Two coupled potential curves

(a) A particle on the line with two internal states has H = −d²/dx² + [[V₁, C], [C, V₂]] (ħ²/2m = 1), with V₁ = x² + 2x, V₂ = 4x² + 2 and C = 5. Enclose its lowest energy E₀.
(b) As in (a), with V₂ = 4x² + 4.

Bounds are rounded outwards (lower ones down, upper ones up). Gaps and percentages come from the rounded numbers as printed.

(a) Each channel obeys −d²/dx² ≥ W′ − W² with a W of its own. So with Uᵢ = Vᵢ + Wᵢ′ − Wᵢ², H ≥ E if U₁ > E and (U₁ − E)(U₂ − E) ≥ C² everywhere.

The uncoupled oscillators' W₁ = x + 1 and W₂ = 2x give the constants 0 and 4, so E₀ ≥ 2 − √(2² + 25) = 2 − √29 > −3.386.

Take W₁ = 15x/16 + 1/2 and W₂ = 15x/8 + 1/2, and E = −49/16. Then
  U₁ − E = 31x²/256 + 17x/16 + 15/4 = (31/256)(x + 136/31)² + 44/31
  U₂ − E = 31x²/64 − 15x/8 + 107/16
  (U₁ − E)(U₂ − E) − C² = 961x⁴/16384 + 589x³/2048 + 2597x²/4096 + 19x/256 + 5/64 = (961/16384)x²(x + 76/31)² + (361/20480)(x + 40/19)² + 1351x²/5120
so E₀ ≥ −49/16 > −3.063.

Upper bound. Put exp(−a(x − bᵢ)²/2) in channel i, with overlap exp(−a(b₁ − b₂)²/4). For a = 5/4, b₁ = −1/2 and b₂ = −1/4, the channels' energies are 5/8 + 2/5 − 3/4 = 11/40 and 5/8 + 8/5 + 9/4 = 179/40, and their coupling is 5e^(−5/256). So E₀ ≤ 19/8 − √((21/10)² + 25e^(−5/128)) < −2.959.

So −3.063 ≤ E₀ ≤ −2.959, a gap of 8.1% of the height above the lower adiabatic curve's minimum (1.28). Numerically (uncertified) E₀ ≈ −2.9933. On the same scale the lower bounds −3.386 and −3.063 miss it by 31% and 5.4%, and the upper by 2.7%.

(b) The uncoupled oscillators' W₁ = x + 1 and W₂ = 2x give the constants 0 and 6, so E₀ ≥ 3 − √(3² + 25) = 3 − √34 > −2.831.

Take W₁ = 11x/12 + 1/2 and W₂ = 11x/6 + 2/3, and E = −51/20. Then
  U₁ − E = 23x²/144 + 13x/12 + 193/60 = (23/144)(x + 78/23)² + 476/345
  U₂ − E = 23x²/36 − 22x/9 + 1429/180
  (U₁ − E)(U₂ − E) − C² = 529x⁴/5184 + 391x³/1296 + 3499x²/5184 + 59x/80 + 5797/10800 = (529/5184)x²(x + 34/23)² + (781/1728)(x + 3186/3905)² + 124363/527175
so E₀ ≥ −51/20 = −2.55.

For a = 6/5, b₁ = −3/5 and b₂ = −2/5, the channels' energies are 3/5 + 5/12 − 21/25 = 53/300 and 3/5 + 5/3 + 116/25 = 518/75, and their coupling is 5e^(−3/250). So E₀ ≤ 85/24 − √((673/200)² + 25e^(−3/125)) < −2.435.

So −2.550 ≤ E₀ ≤ −2.435, a gap of 9.7% of the height above the lower adiabatic curve's minimum (1.19). Numerically (uncertified) E₀ ≈ −2.4668. On the same scale the lower bounds −2.831 and −2.550 miss it by 31% and 7.0%, and the upper by 2.7%.